Which orbitals give the best lower bound from a few operators: 4 electrons in 5 orbitals of dimethylzinc with its C1–Zn and Zn–C3 bonds stretched to 4.70 Å

Dimethylzinc (C₂H₆Zn, SMILES C[Zn]C, with its heavy atoms numbered from the left), with its C1–Zn and Zn–C3 bonds stretched from 2.04 to 4.70 Å. Its heavy atoms lie along y. We keep 4 electrons in 5 localized RHF/def2-SVP orbitals, and freeze the other 44. Filled in the mean field: 1 = sp(C1) − sp(C3), 2 = s(Zn). Empty: 3 = px(Zn), 4 = py(Zn), 5 = py(C1) − py(C3).

Let a_p and b_p remove an up and a down electron from orbital p, and E_pq = a_p†a_q + b_p†b_q. Then H = Σ h_pq E_pq + ½ Σ (pq|rs) (E_pq E_rs − δ_qr E_ps) is defined by these rounded integrals, with h_pq = h_qp and (pq|rs) = (qp|rs) = (rs|pq). Any others are set to zero. That can drop small repulsion integrals, apart from their mean field, which we add to h. With that and the rounding, this H is only a model of the active space. Energies are in millihartree.
h11 = −721, h22 = −827, h33 = −606, h44 = −611, h55 = −703, h14 = 2, h25 = −17
(11|11) = 286, (11|22) = 132, (11|33) = 120, (11|44) = 137, (11|55) = 300, (22|22) = 288, (22|33) = 308, (22|44) = 301, (22|55) = 139, (33|33) = 363, (33|44) = 309, (33|55) = 129, (44|44) = 342, (44|55) = 145, (55|55) = 323
(12|12) = 14, (14|14) = 6, (15|15) = 226, (23|23) = 68, (24|24) = 66, (25|25) = 19, (34|34) = 21, (35|35) = 4, (45|45) = 12
(11|14) = −22, (11|25) = −38, (22|14) = 15, (22|25) = 39, (33|14) = 17, (33|25) = 47, (44|14) = 18, (44|25) = 41, (55|14) = −26, (55|25) = −40
(12|15) = −54, (12|24) = 10, (12|45) = 11, (13|34) = 2, (14|25) = 9, (15|24) = −13, (15|45) = −41, (23|35) = 17, (24|45) = 17

E₀ is the lowest energy of this finite-basis H for 4 electrons with total spin 0. ⟨H⟩ is linear in the moments γ_pq = ⟨E_pq⟩ and Γ(pq|rs) = ⟨E_pq E_rs⟩ − δ_qr γ_ps, the spin-free one- and two-electron reduced density matrices (RDMs). As H is real, we can take the state to be real, with γ_pq = γ_qp and Γ(pq|rs) = Γ(rs|pq) = Γ(qp|sr). Minimizing ⟨H⟩ over all values of the moments that meet a chosen set of necessary conditions is a semidefinite program, and gives a lower bound (the variational 2-RDM method, or bootstrap).

Our operators are the excitations E_pq, the triplet excitations M_pq = √6 b_p†a_q, the singlet pairs S_pq = b_q a_p + b_p a_q, the triplet pairs T_pq = √6 a_q a_p, the hole pairs S† and T†, and c_p = √2 a_p and c†. The square roots only clear fractions. Averaging a state over all directions of its spin leaves γ and Γ unchanged, so we always do so, for trial states too. Then γ and Γ determine the averages of our operators' products. Normal ordering gives
⟨E_pq†E_rs⟩ = δ_pr γ_qs + Γ(qp|rs)
⟨M_pq†M_rs⟩ = 3δ_pr γ_qs − Γ(qp|rs) − 2Γ(qs|rp)
⟨S_pq†S_rs⟩ = Γ(pr|qs) + Γ(ps|qr)
⟨T_pq†T_rs⟩ = Γ(pr|qs) − Γ(ps|qr)
For holes, add 2δ_pq w_rs + 2δ_rs w_pq − δ_ps w_rq − δ_rq w_ps to each Γ(pq|rs), where w = δ − γ.

The N-representability conditions that we impose are:
- Sum rules, two for the number of electrons and one for the total spin: Σ γ_pp = 4, Σ_r Γ(pq|rr) = 3γ_pq and Σ_r Γ(pr|rq) = 0.
- Box bounds: 0 ≤ γ_pp ≤ 2, 0 ≤ Γ(pp|qq) ≤ 4, and any other γ is within ±1 and Γ within ±2.
- ⟨A†A⟩ ≥ 0 for each single operator A above.
- The square O†O has ⟨O†O⟩ ≥ 0 for every real combination O of the operators in a chosen basis, so that their moment matrix ⟨A†B⟩ is positive semidefinite. It has a block for each type of operator, and the constant 1 counts as type E. Complete blocks give the P (S, T), Q (S†, T†) and G (E, M) conditions.

This H is small enough to diagonalize, so we do that first. To make a trial state, we take the main kets of the exact lowest state, and optimize and round their amplitudes. This trial state, which we don't normalize, gives an upper bound. In its kets, pq creates the singlet pair a_p†b_q† + a_q†b_p†, and pp creates a_p†b_p†.
ψ = 100|11 22⟩ − 87|22 55⟩ + 16|11 25⟩ − 14|11 33⟩ − 13|11 44⟩ + 11|33 55⟩ + 10|44 55⟩ − 8|14 22⟩ + 3|11 55⟩ − 3|14 25⟩ − 3|25 33⟩ − 2|25 44⟩ + |14 33⟩
Its energy is U ≈ −2237.382, and its correlation energy, counted from its first ket, is 215. The orbitals hold 1.16, 1.91, 0.04, 0.04 and 0.86 electrons, each rounded separately. By the gap we mean U minus the lower bound, and by a gain or loss a rise or fall of the lower bound. We also solve with complete blocks beforehand, and use that bound and E₀ to judge our progress and decide when to stop.

We start with an empty basis. The bound is then −5459.

A complete block is the same condition in any orbitals, but a few operators are not, and nor are the box bounds. We add up to 24 operators in these orbitals, and then start again in atom-centred orbitals that span the same space. To set that budget, we made a first run in each set of orbitals, not shown here. Each could go past 12 operators while its gap was still large, but had to stop once it had 24 or more. They added 24 and 24 respectively, and both were cut off with their gaps still large. We took the smallest number, but at least 12. At each step we look for single operators or small groups that would rule out the current minimizer, and shortlist them, mainly by cheap estimates that use ψ. We try each candidate by solving again, and keep the one that raises the bound most per operator. Those that we show or work through are picked afterwards: the winner, and a sample that favours large gains and violations. Choices are made before rounding, and ties or very near ties are broken arbitrarily. Gains, losses and computed bounds follow from the rounded gaps, so a very small gain or loss shows as zero. Moments, matrix entries, weights and other diagnostics are each rounded from unrounded values, so they can disagree in the last digits, or show as zero when small. Numbers are computed in floating point unless they are called proved. Proved bounds are rounded outwards, and the windows between them come from the printed numbers, as do percentages. By the minimizer we mean the optimal moments, taken near their analytic centre if they aren't unique.

In tables, O combines the new operators, and perhaps some already in the basis, so that its square has a negative average at the minimizer.

Steps 1 to 8, showing only what we keep:
step | gap | add | O | ⟨O†O⟩ | in ψ | gain
1 | 3222 | S11†, S25†, S55† | S55† + 0.9 S11† − 0.9 S25† | −22 | 0.3 | 908
2 | 2314 | S14† | S11† − S14† | −8.9 | 2.5 | 357
3 | 1957 | S12, S15 | S15 − 0.8 S12 | −5.5 | 0.45 | 516
4 | 1441 | S45 | S15 − S45 | −7.8 | 0.05 | 328
5 | 1113 | S22†, S33†, S44† | S22† + 0.8 S33† + 0.8 S44† + 0.8 S55† | −28 | 5.2 | 556
6 | 557 | S24 | S15 + S24 | −7.8 | 0.01 | 72
7 | 485 | M23, M53 | M53 − 0.9 M23 | −9.1 | 0.13 | 125
8 | 360 | E15, E24 | E24 − 0.9 E15 | −3.2 | 0.76 | 88

The dual solution is a certificate: it writes ⟨H⟩ as the bound plus nonnegative terms, such as weighted squares. A term's slack is its value in ψ, so the slacks add up to the gap and show where the bound, or ψ, falls short. In a tight certificate, an operator's square can therefore have a large weight only if the operator nearly annihilates ψ. A certificate's split into squares isn't unique, so squares that we quote in different places can come from different splits.

Step 9. The gap is 271.8. We try 22 candidates, and show 9.
Terms with most slack, taking at most one from each block: 44(2 − Γ(15|24)) has 87; 20(2 + Γ(12|24)) has 42; 16(2 + Γ(25|44)) has 32.
(a) The minimizer has Γ(15|24) = 2 (0.03 in ψ; coefficient −26 in ⟨H⟩, counting every term with this moment), γ11 = 1.48, γ44 = 0.16, Γ(15|51) = 0.06 and Γ(24|42) = 0.01. For O = E24 − 0.7 E51,
⟨O†O⟩ = [γ44 + Γ(24|42)] + 0.49[γ11 + Γ(15|51)] − 1.4Γ(15|24) = 0.17 + 0.75 − 2.80 = −1.88, against 0.54 in ψ.
Adding E51 would constrain Γ(15|24), whose box-bound term has slack 87. It gains 86.0.
(b) The minimizer has Γ(34|34) = 1.60 (0.03 in ψ; coefficient 21 in ⟨H⟩), Γ(33|33) = 0.08 and Γ(44|44) = 0. For O = S33 − S44,
⟨O†O⟩ = 2Γ(33|33) + 2Γ(44|44) − 4Γ(34|34) = 0.16 + 0.00 − 6.40 = −6.24, against less than 0.01 in ψ.
Adding S33 and S44 gains 7.2, though neither helps alone.
(c) The minimizer has Γ(35|35) = −1.10 (0.00 in ψ; coefficient 4 in ⟨H⟩), γ33 = 0.28, γ55 = 0.52, Γ(33|55) = 0.20 and Γ(35|53) = 0.20. For O = M53 − 0.9 M35,
⟨O†O⟩ = [3γ33 − 2Γ(33|55) − Γ(35|53)] + 0.81[3γ55 − 2Γ(33|55) − Γ(35|53)] + 5.4Γ(35|35) = 0.24 + 0.78 − 5.94 = −4.92, against 2.1 in ψ.
Adding M35 gains 4.0. The new minimizer satisfies this square mainly by moving Γ(35|35) from −1.10 to −0.17.
Gains from other candidates: E45 → 30.5; E54 → 27.8; M24 and M54 → 32.5; S14, S33 and S44 → 14.0; T24 and T45 → 32.3; T12† and T24† → 47.4.
We keep E51, which moves an electron from sp(C1) − sp(C3) to py(C1) − py(C3). To see why E15 and E51 go together, note that E15|22 55⟩ = E51|11 22⟩. These kets have amplitudes −87 and 100 in ψ, so they cancel in E15 + 0.87 E51. Its square averages to 0.029 in ψ, against 0.83 for E15 alone. The new certificate has E51 in the square of E24 − 0.55 E15 − 0.51 E51, with weight 43.

Step 10. The gap is 185.8. We try 22 candidates, and show 9.
Terms with most slack: 19(2 + Γ(12|24)) has 41; 16(2 + Γ(25|44)) has 32; the square of S22† + 0.47 S25† + 0.46 S44† + 0.38 S33† + … with weight 32 has 23.
(a) The minimizer has Γ(35|35) = −1.18 (0.00 in ψ; coefficient 4 in ⟨H⟩), γ33 = 0.21, γ55 = 0.45, Γ(33|55) = 0.15 and Γ(35|53) = 0.15. For O = M53 − 0.9 M35,
⟨O†O⟩ = [3γ33 − 2Γ(33|55) − Γ(35|53)] + 0.81[3γ55 − 2Γ(33|55) − Γ(35|53)] + 5.4Γ(35|35) = 0.18 + 0.73 − 6.37 = −5.46, against 2.1 in ψ.
Adding M35 gains 4.7. The new minimizer satisfies this square mainly by moving Γ(35|35) from −1.18 to −0.13.
(b) The minimizer has γ14 = −1 (−0.10 in ψ; coefficient 4 in ⟨H⟩) and Γ(12|24) = −2 (0.09 in ψ; coefficient 20 in ⟨H⟩). For A = T12† and B = T24†,
⟨A†A⟩ = 6 − 3γ11 − 3γ22 + Γ(11|22) − Γ(12|21) = 0.02
⟨A†B⟩ = 3γ14 + Γ(12|24) − Γ(14|22) = −6.84, ⟨B†B⟩ = 6 − 3γ22 − 3γ44 + Γ(22|44) − Γ(24|42) = 0.64
So O = A + B has ⟨O†O⟩ = −13, against 0.2 in ψ.
Adding T12† and T24† would constrain Γ(12|24) and γ14, whose box-bound terms have slack 41 + 19 = 60. They gain 46.1.
(c) The minimizer has Γ(12|24) = −2 (0.09 in ψ; coefficient 20 in ⟨H⟩), γ14 = −1 (−0.10 in ψ; coefficient 4 in ⟨H⟩), γ11 = 1.55, γ44 = 0.21, Γ(12|21) = −1.14 and Γ(24|42) = 0.01. For O = E21 + E24,
⟨O†O⟩ = [γ11 + Γ(12|21)] + [γ44 + Γ(24|42)] + 2[γ14 + Γ(12|24)] = 0.41 + 0.22 − 6.00 = −5.37, against 0.09 in ψ.
Adding E21 would constrain Γ(12|24) and γ14, whose box-bound terms have slack 41 + 19 = 60. It gains 60.3.
Gains from other candidates: E54 → 21.7; M21 and M24 → 26.6; M21, M24 and M45 → 33.6; T15 and T45 → 20.5; T23 and T35 → 14.0; T24 and T45 → 33.9.
We keep E21, which moves an electron from sp(C1) − sp(C3) to s(Zn). Since E21 puts an electron into the nearly full s(Zn), it nearly annihilates ψ, and its square averages to only 0.068 there. The new certificate has E21 in the square of E24 − 0.45 E15 − 0.42 E51 + 0.19 E21, with weight 53, and its cross terms with E21 supply all of the coefficient 20 of Γ(12|24) in ⟨H⟩.

Step 11. The gap is 125.5. We try 22 candidates, and show 10.
Slack in each block or other part of the certificate, leaving out any that rounds to zero: box bounds 70, single operators 7, E 2, M 3, S 2, S† 42.
Terms with most slack: 24(2 + Γ(25|44)) has 49; the square of S22† + 0.54 S25† + 0.43 S44† + 0.38 S33† + … with weight 37 has 22.
(a) The minimizer has Γ(24|45) = 1.91 (0.00 in ψ; coefficient 34 in ⟨H⟩), γ44 = 0.17, Γ(24|42) = 0.01 and Γ(45|54) = 0.16. For O = E24 − E54,
⟨O†O⟩ = [γ44 + Γ(24|42)] + [γ44 + Γ(45|54)] − 2Γ(24|45) = 0.18 + 0.33 − 3.82 = −3.31, against 0.06 in ψ.
Adding E54 would constrain Γ(12|54) and γ14, whose box-bound terms have slack 8 + 2 = 10. It gains 32.8.
(b) The minimizer has Γ(25|44) = −2 (0.00 in ψ; coefficient 82 in ⟨H⟩), Γ(22|44) = 0.01 and Γ(44|55) = 0.18. For O = T24 − T45,
⟨O†O⟩ = [Γ(22|44) − Γ(24|42)] + [Γ(44|55) − Γ(45|54)] − 2[Γ(24|45) − Γ(25|44)] = 0.00 + 0.02 − 7.82 = −7.80, against 0.06 in ψ.
Adding T24 and T45 would constrain Γ(25|44), whose box-bound term has slack 49. They gain 49.3.
(c) The minimizer has γ22 = 1.54, Γ(25|52) = −0.48 and Γ(44|44) = 0. For O = E44 + 0.8 E52,
⟨O†O⟩ = [γ44 + Γ(44|44)] + 0.64[γ22 + Γ(25|52)] + 1.6Γ(25|44) = 0.17 + 0.68 − 3.20 = −2.35, against 0.79 in ψ.
Adding E44 and E52 would constrain Γ(25|44), whose box-bound term has slack 49. They gain 37.9, though neither helps alone.
Gains from other candidates: E23, E32 and E53 → 14.1; E42 → 9.6; E45 → 5.2; M14 and M25 → 8.1; M25 and M33 → 10.5; M32 → 1.8; M34 and M43 → 4.9.
We keep E54, which moves an electron from py(Zn) to py(C1) − py(C3). Since E54 takes an electron from the nearly empty py(Zn), it nearly annihilates ψ, and its square averages to only 0.026 there. The new certificate has E54 in the square of E24 − 0.88 E54 − 0.16 E21 + 0.07 E15, with weight 14, and its cross terms with E54 supply 4.0 of the coefficient 22 of Γ(12|54) in ⟨H⟩.

If a square averages to −v at the minimizer, forcing it up to zero should raise the bound by about kv²/2, where k is its stiffness. A new operator often gains more than that, since it allows other squares too. One extra solve gives the stiffness of every square: 1/k = gᵀ(∇²Φ)⁻¹g, where g is the gradient of that average with respect to the independent moments, and Φ = −μ Σ log det is the interior-point solver's barrier, summed over the blocks and scalar inequalities, at the central path's point with μ = gap/200. These estimates can be a poor guide, so we leave them out at steps where box bounds account for much of the gap, and out of a step's table, or its set of worked examples, if that has an estimate far above the gap.

Step 12. The gap is 92.7. We try 22 candidates, and show 12.
Terms with most slack: the square of S22† + 0.55 S44† + 0.53 S25† + 0.36 S33† + … with weight 31 has 28; 5.0(2 + Γ(23|35)) has 10.
(a) The minimizer has Γ(23|23) = −1.03 (−0.25 in ψ; coefficient 68 in ⟨H⟩), γ22 = 1.39, γ33 = 0, Γ(22|33) = 0 and Γ(23|32) = 0. For O = M23 − 0.5 M32,
⟨O†O⟩ = [3γ33 − 2Γ(22|33) − Γ(23|32)] + 0.25[3γ22 − 2Γ(22|33) − Γ(23|32)] + 3Γ(23|23) = 0.00 + 1.04 − 3.09 = −2.05, against 0.78 in ψ.
Adding M32 would give the enlarged matrix the lowest eigenvalue −2.1, whose eigenvector's square has stiffness 8.3, which suggests a gain of 18. It gains 14.2.
(b) The minimizer has γ14 = −1 (−0.10 in ψ; coefficient 4 in ⟨H⟩) and Γ(15|24) = 0.72 (0.03 in ψ; coefficient −26 in ⟨H⟩). For A = E21, B = E24, C = E42 and D = E15,
⟨A†A⟩ = γ11 + Γ(12|21) = 0.55
⟨A†B⟩ = γ14 + Γ(12|24) = −0.57, ⟨B†B⟩ = γ44 + Γ(24|42) = 0.69
⟨A†C⟩ = Γ(12|42) = −0.33, ⟨B†C⟩ = Γ(24|24) = −0.65, ⟨C†C⟩ = γ22 + Γ(24|42) = 1.47
⟨A†D⟩ = Γ(12|15) = 0.20, ⟨B†D⟩ = Γ(15|42) = 0.07, ⟨C†D⟩ = Γ(15|24) = 0.72, ⟨D†D⟩ = γ55 + Γ(15|51) = 0.77
So O = A + B + 0.8C − 0.7D has ⟨O†O⟩ = −1.3, against 1.1 in ψ.
Adding E42 would give eigenvalue −0.52 and stiffness 230, so we expect 31. It gains 18.7.
(c) The minimizer has Γ(34|34) = 1.25 (0.03 in ψ; coefficient 21 in ⟨H⟩), γ44 = 0.61, Γ(33|44) = 0 and Γ(34|43) = 0. For O = M43 + 0.8 M34,
⟨O†O⟩ = [3γ33 − 2Γ(33|44) − Γ(34|43)] + 0.64[3γ44 − 2Γ(33|44) − Γ(34|43)] − 4.8Γ(34|34) = 0.00 + 1.17 − 6.00 = −4.83, against 0.03 in ψ.
Adding M34 and M43 would give eigenvalue −2.9 and stiffness 7.3, so we expect 31. They gain 7.8, though neither helps alone.
Gains from other candidates: E23, E32 and E53 → 23.8; E45 → 6.8; M25 and M33 → 10.0; M33 and M52 → 9.4; S33 and S44 → 8.1; T15 and T45 → 3.3; T23 and T35 → 10.0; T24 and T45 → 24.1; T24† and T45† → 14.6.
We keep E42, which moves an electron from s(Zn) to py(Zn). The new certificate has E42 in the square of E15 − 0.84 E24 + 0.62 E51 − 0.52 E42 + …, with weight 18, and its cross terms with E42 supply 16 of the coefficient 66 of Γ(24|24) in ⟨H⟩.

Step 13. The gap is 74.0. We try 22 candidates, and show 6.
add | lowest eigenvector of the enlarged matrix | eigenvalue −v | eigenvector's square in ψ | k | kv²/2 | gain
E23, E53 | 0.7 E23 + 0.7 E53 | −2.0 | 0.03 | 39 | 78 | 10.0
E45 | 0.7 E45 − 0.6 E15 − 0.2 E42 + 0.2 E21 + … | −1.1 | 0.53 | 8.5 | 5.1 | 5.6
M25, M33, M55 | 0.7 M25 − 0.6 M33 + 0.4 M55 | −3.8 | 0.05 | 6.6 | 48 | 10.0
M32 | 0.9 M23 − 0.4 M32 + … | −1.3 | 0.56 | 17 | 14 | 11.3
M35 | 0.8 M53 − 0.6 M35 + … | −1.7 | 0.87 | 0.33 | 0.5 | 0.3
T24†, T45† | 0.8 T24† − 0.6 T45† | −3.1 | 0.78 | 2.8 | 13 | 9.9
We keep M32, which moves an electron from s(Zn) to px(Zn) and flips its spin. Note that M23|11 33⟩ = −M32|11 22⟩. These kets have amplitudes −14 and 100 in ψ, so they cancel in M23 − 0.14 M32. Its square averages to 0.0050 in ψ, against 0.10 for M23 alone. The new certificate has M32 in the square of M23 − 0.23 M53 − 0.22 M32, with weight 15, and its cross terms with M32 supply 19 of the coefficient 68 of Γ(23|23) in ⟨H⟩.

Steps 14 and 15, showing only what we keep:
step | gap | add | O | ⟨O†O⟩ | in ψ | gain
14 | 62.7 | M25, M33 | M25 − M33 | −5.9 | 0.07 | 10.2
15 | 52.5 | T12†, T15† | T12† − T15† | −2.9 | 0.09 | 7.7

With 24 operators added, the bound is −2282.2 and the gap is 44.8.

The sum-of-squares certificate for the conditions that we chose, rounded to rational numbers and verified in exact arithmetic, proves E₀ ≥ −2282.2. These are some of its main squares:
weight | operator | slack
61 | S11† + 0.83 S55† − 0.37 S25† − 0.34 S14† + … | 1.4
42 | S22† + 0.58 S25† + 0.36 S33† + 0.33 S44† + … | 15.8
28 | E24 − 0.72 E15 − 0.6 E51 + 0.35 E21 + … | 0.9
Note that S11†|22 55⟩ = S55†|11 22⟩. These kets have amplitudes −87 and 100 in ψ, so they cancel in S11† + 0.87 S55†. Its square averages to 0.027 in ψ, against 1.7 for S11† alone.

With the trial state, we have proved −2282.2 ≤ E₀ ≤ −2237.3, a window of 44.9, or 21% of ψ's correlation energy. Our earlier diagonalization gave E₀ ≈ −2237.7, so the lower bound is off by 44.5 and the upper by 0.4.

Now take atom-centred orbitals. In terms of the first set of orbitals χ, they are:
1 = sp(C1) ≈ 0.70χ1 + 0.16χ2 − 0.10χ4 − 0.69χ5
2 = sp(C3) ≈ −0.70χ1 + 0.16χ2 + 0.10χ4 − 0.69χ5
3 = s(Zn) ≈ 0.97χ2 + 0.23χ5
4 = px(Zn) ≈ χ3
5 = py(Zn) ≈ 0.14χ1 + 0.99χ4
The integrals are rounded afresh, so E₀ may change a little:
h11 = −712, h22 = −712, h33 = −827, h44 = −605, h55 = −612, h12 = 6, h13 = −11, h15 = −8, h23 = −11, h25 = 8
(11|11) = 560, (11|22) = 69, (11|33) = 121, (11|44) = 118, (11|55) = 131, (22|22) = 560, (22|33) = 121, (22|44) = 118, (22|55) = 131, (33|33) = 309, (33|44) = 320, (33|55) = 312, (44|44) = 363, (44|55) = 310, (55|55) = 345
(12|12) = 2, (15|15) = 2, (25|25) = 2, (34|34) = 73, (35|35) = 71, (45|45) = 22
(11|12) = 12, (11|13) = −5, (11|15) = −6, (11|25) = −2, (11|35) = 25, (22|12) = 12, (22|15) = 2, (22|23) = −5, (22|25) = 6, (22|35) = −25, (33|15) = −6, (33|25) = 6, (44|15) = −6, (44|25) = 6, (55|15) = −7, (55|25) = 7
(13|35) = −2, (23|35) = 2

As before, we first diagonalize H, solve with complete blocks, and make a trial state:
ψ = 500|12 33⟩ − 69|12 44⟩ − 65|12 55⟩ − 40|11 33⟩ − 40|22 33⟩ − 29|11 23⟩ − 29|13 22⟩ − 19|15 33⟩ + 19|25 33⟩ + 8|13 25⟩ + 5|11 44⟩ + 5|11 55⟩ + 5|22 44⟩ + 5|22 55⟩ + 4|12 35⟩ + 3|11 35⟩ + 3|15 44⟩ − 3|22 35⟩ − 3|25 44⟩ − 2|11 22⟩ + 2|11 25⟩ − 2|13 55⟩ − 2|15 22⟩ − 2|23 55⟩
Its energy is U ≈ −2239.269, and its correlation energy, counted from the determinant of its most occupied natural orbitals, is 225. The orbitals hold 1.00, 1.00, 1.92, 0.04 and 0.04 electrons.

With the same starting basis, the bound is −3158.

Step 1. The gap is 919. We try 22 candidates, and show 11.
Terms with most slack: 73(2 + Γ(34|34)) has 127; 71(2 + Γ(35|35)) has 124.
(a) The minimizer has Γ(35|35) = −2 (−0.25 in ψ; coefficient 71 in ⟨H⟩), Γ(33|33) = 2 and Γ(55|55) = 0. For O = S55 + 0.6 S33,
⟨O†O⟩ = 2Γ(55|55) + 0.72Γ(33|33) + 2.4Γ(35|35) = 0.00 + 1.44 − 4.80 = −3.36, against 0.85 in ψ.
Adding S33 and S55 would constrain Γ(35|35), whose box-bound term has slack 124. They gain 129.
(b) The minimizer has Γ(34|34) = −2 (−0.26 in ψ; coefficient 73 in ⟨H⟩) and Γ(44|44) = 0. For O = S44 + 0.6 S33,
⟨O†O⟩ = 2Γ(44|44) + 0.72Γ(33|33) + 2.4Γ(34|34) = 0.00 + 1.44 − 4.80 = −3.36, against 0.82 in ψ.
Adding S33 and S44 would constrain Γ(34|34), whose box-bound term has slack 127. They gain 132.
Gains from other candidates: E34 and E43 → 117; E35 and E53 → 121; M11, M12 and M15 → 69; M12 and M15 → 45; M12, M15 and M22 → 99; M21 and M25 → 45; S44 and S55 → 44; S33† and S44† → 130; S33† and S55† → 125.
We keep S33 and S44. Note that S44|12 44⟩ = S33|12 33⟩. These kets have amplitudes −69 and 500 in ψ, so they cancel in S44 + 0.14 S33. Its square averages to 0.00002 in ψ, against 0.073 for S44 alone. The new certificate has S33 in the square of S44 + 0.19 S33, with weight 94, and its cross terms with S33 supply all of the coefficient 73 of Γ(34|34) in ⟨H⟩.

Step 2. The gap is 787. We try 22 candidates, and show 10.
(a) The minimizer has Γ(11|25) = 2 (−0.04 in ψ; coefficient −4 in ⟨H⟩), γ25 = −1 (−0.04 in ψ; coefficient 16 in ⟨H⟩), Γ(12|51) = 1.76 (−0.04 in ψ; coefficient 0 in ⟨H⟩), γ22 = 1, γ55 = 0, Γ(11|22) = 0.97, Γ(11|55) = 0, Γ(12|21) = 0.97 and Γ(15|51) = 0. For O = M12 + M15,
⟨O†O⟩ = [3γ22 − 2Γ(11|22) − Γ(12|21)] + [3γ55 − 2Γ(11|55) − Γ(15|51)] + 2[3γ25 − 2Γ(11|25) − Γ(12|51)] = 0.09 + 0.00 − 17.52 = −17.43, against 0.1 in ψ.
Adding M12 and M15 would constrain γ25 and Γ(11|25), whose box-bound terms have slack 50 + 33 = 83. They gain 45.
(b) The minimizer has Γ(45|45) = −2 (0.03 in ψ; coefficient 22 in ⟨H⟩), Γ(44|44) = 0.07 and Γ(55|55) = 0. For O = S44 + S55,
⟨O†O⟩ = 2Γ(44|44) + 2Γ(55|55) + 4Γ(45|45) = 0.14 + 0.00 − 8.00 = −7.86, against 0.27 in ψ.
Adding S55 would constrain Γ(35|35) and Γ(45|45), whose box-bound terms have slack 124 + 45 = 169. It gains 176.
(c) The minimizer has Γ(15|55) = 2 (0.00 in ψ; coefficient −14 in ⟨H⟩), Γ(13|53) = 2 (0.00 in ψ; coefficient −4 in ⟨H⟩), Γ(35|35) = −2 (−0.25 in ψ; coefficient 71 in ⟨H⟩) and Γ(33|33) = 1.86. For O = S15 − S55 − 0.7 S33,
⟨O†O⟩ = [Γ(11|55) + Γ(15|51)] + 2Γ(55|55) + 0.98Γ(33|33) − 4Γ(15|55) − 2.8Γ(13|53) + 2.8Γ(35|35) = 0.00 + 0.00 + 1.82 − 8.00 − 5.60 − 5.60 = −17.38, against 1.3 in ψ.
Adding S15 and S55 would constrain Γ(35|35), Γ(45|45), Γ(13|53) and Γ(15|55), whose box-bound terms have slack 124 + 45 + 8 + 4 = 181. They gain 187, and separately they gain 8 and 176.
Gains from other candidates: E35 and E53 → 123; M11, M12 and M15 → 66; M11, M21 and M25 → 96; M12, M15 and M22 → 96; M12, M15 and M55 → 49; S25 and S55 → 187; S33† and S55† → 115.
We keep S55, which takes a singlet pair from py(Zn). Note that S55|12 55⟩ = S33|12 33⟩. These kets have amplitudes −65 and 500 in ψ, so they cancel in S55 + 0.13 S33. Its square averages to 0.00031 in ψ, against 0.065 for S55 alone. The new certificate has S55 in the square of S55 + 0.17 S33 + 0.05 S44, with weight 103, and its cross terms with S55 supply all of the coefficient 71 of Γ(35|35) in ⟨H⟩.

Step 3. The gap is 611. We try 22 candidates, and show 8.
Terms with most slack: 50(2 + Γ(11|35)) has 100; 50(2 − Γ(22|35)) has 100.
The off-diagonal moments that lower the minimizer's energy most, relative to ψ, are Γ(11|35) = −2 (0.00 in ψ; coefficient 50 in ⟨H⟩), Γ(22|35) = 2 (0.00 in ψ; coefficient −50 in ⟨H⟩) and Γ(11|12) = −2 (−0.08 in ψ; coefficient 24 in ⟨H⟩).
add | O | ⟨O†O⟩ | in ψ | gain
1, E15 | E15 − 0.6 | −0.82 | 0.33 | 37
E11, E35 | E35 + 0.8 E11 | −2.5 | 0.68 | 86
E22, E35 | E35 − 0.8 E22 | −2.5 | 0.68 | 86
M11, M12, M15 | M12 + M15 − 0.5 M11 | −24 | 0.9 | 64
M12, M15, M22 | M12 + M15 − 0.7 M22 | −32 | 1.3 | 95
S15 | S15 − S55 | −7.9 | 0.08 | 11
S15, S25 | S55 − 0.8 S15 + 0.8 S25 | −15 | 0.1 | 23
S25 | S25 + S55 | −7.9 | 0.08 | 11
We keep E11 and E35. The new certificate has E11 in the square of E35 + 0.33 E11, with weight 77, and its cross terms with E11 supply all of the coefficient 50 of Γ(11|35) in ⟨H⟩.

Step 4. The gap is 525. We try 30 candidates, and show 11.
(a) The minimizer has Γ(15|53) = −0.59 (0.00 in ψ; coefficient 0 in ⟨H⟩), γ55 = 0.11, Γ(15|51) = −0.05 and Γ(35|53) = 0. For O = E15 + E35,
⟨O†O⟩ = [γ55 + Γ(15|51)] + [γ55 + Γ(35|53)] + 2Γ(15|53) = 0.06 + 0.11 − 1.18 = −1.01, against 0.05 in ψ.
Adding E15 would constrain γ15, whose box-bound term has slack 50. It gains 0.
(b) The minimizer has Γ(15|55) = 2 (0.00 in ψ; coefficient −14 in ⟨H⟩), Γ(11|55) = 0.11 and Γ(55|55) = 0.11. For O = S15 − S55,
⟨O†O⟩ = [Γ(11|55) + Γ(15|51)] + 2Γ(55|55) − 4Γ(15|55) = 0.06 + 0.22 − 8.00 = −7.72, against 0.08 in ψ.
Adding S15 would constrain Γ(13|53) and Γ(15|55), whose box-bound terms have slack 8 + 4 = 12. It gains 11.
(c) The minimizer has Γ(11|25) = 2 (−0.04 in ψ; coefficient −4 in ⟨H⟩) and Γ(12|22) = −2 (−0.08 in ψ; coefficient 24 in ⟨H⟩). For A = M12, B = M15 and C = M22,
⟨A†A⟩ = 3γ22 − 2Γ(11|22) − Γ(12|21) = 0.23
⟨A†B⟩ = 3γ25 − 2Γ(11|25) − Γ(12|51) = −8.76, ⟨B†B⟩ = 3γ55 − 2Γ(11|55) − Γ(15|51) = 0.16
⟨A†C⟩ = −3Γ(12|22) = 6, ⟨B†C⟩ = −2Γ(12|25) − Γ(15|22) = 5.52, ⟨C†C⟩ = 3γ22 − 3Γ(22|22) = 3
So O = A + B − 0.7C has ⟨O†O⟩ = −32, against 1.3 in ψ.
Adding M12, M15 and M22 would constrain γ25, Γ(12|22), Γ(11|25) and Γ(15|22), whose box-bound terms have slack 50 + 46 + 33 + 33 = 162. They gain 94.
Gains from other candidates: the constant → 0; E21 → 15; E22 → 110; E23 → 7; E32 → 12; S11 → 4; S25 → 11; c1 and c5 → 33.
We keep E22, which counts the electrons in sp(C3).

Steps 5 to 20, showing only what we keep:
step | gap | add | O | ⟨O†O⟩ | in ψ | gain
5 | 415 | E12 | E11 + 0.9 E12 | −2.8 | 2.2 | 34
6 | 381 | 1 | E22 + 0.7 E12 − 0.8 | −1.7 | 1.1 | 44
7 | 337 | E15 | E15 + 0.8 E22 | −2.5 | 0.73 | 74
8 | 262.8 | E25 | E25 − 0.8 E11 | −2.5 | 0.73 | 79.3
9 | 183.5 | E31 | E31 − E35 | −4.4 | 0.07 | 34.1
10 | 149.4 | E32 | E32 + E35 | −4.8 | 0.07 | 34.2
11 | 115.2 | E21 | E21 + E22 + 0.8 E12 | −5.2 | 3.7 | 31.5
12 | 83.7 | E53 | E53 − 0.9 E31 + 0.9 E32 | −5.6 | 2.0 | 21.4
13 | 62.3 | E13 | E11 − 0.8 E13 − 0.8 E31 | −0.80 | 1.4 | 13.9
14 | 48.4 | E23 | E22 − E32 − 0.7 E23 | −0.63 | 1.3 | 10.4
15 | 38.0 | E55 | E15 − E55 | −3.8 | 0.09 | 8.7
16 | 29.26 | E51 | E15 + 0.8 E51 | −2.5 | 0.65 | 7.81
17 | 21.45 | E52 | E25 + 0.8 E52 | −2.5 | 0.65 | 8.67
18 | 12.78 | S11, S22 | S11 + S22 | −6.7 | 0.08 | 6.13
19 | 6.65 | E33 | E11 − E15 + E22 + E25 − E33 | −0.33 | 0.18 | 1.82
20 | 4.83 | M12, M44 | M44 + 0.9 M12 | −0.83 | 0.027 | 1.31

With 24 operators added, the bound is −2242.79 and the gap is 3.52.

The sum-of-squares certificate for the conditions that we chose, rounded to rational numbers and verified in exact arithmetic, proves E₀ ≥ −2242.80. These are some of its main squares:
weight | operator | slack
119 | S44 + 0.15 S33 + 0.05 S55 | 0.04
95 | E35 + 0.14 E53 + … | 0.13
66 | S55 + 0.15 S33 + … | 0.12

With the trial state, we have proved −2242.80 ≤ E₀ ≤ −2239.26, a window of 3.54, or 1.6% of ψ's correlation energy. Our earlier diagonalization gave E₀ ≈ −2239.28, so the lower bound is off by 3.52 and the upper by 0.02.

Each set of orbitals has its own trial state, and complete blocks would leave them gaps of 0.485 and 0.258. So to compare them, we give how far each gap is above that:
operators added, at most | localized orbitals | atom-centred orbitals
0 | 3222 | 919
5 | 1957 | 525
10 | 557 | 183.2
14 | 360 | 62.0
19 | 73.5 | 12.52
24 | 44.3 | 3.26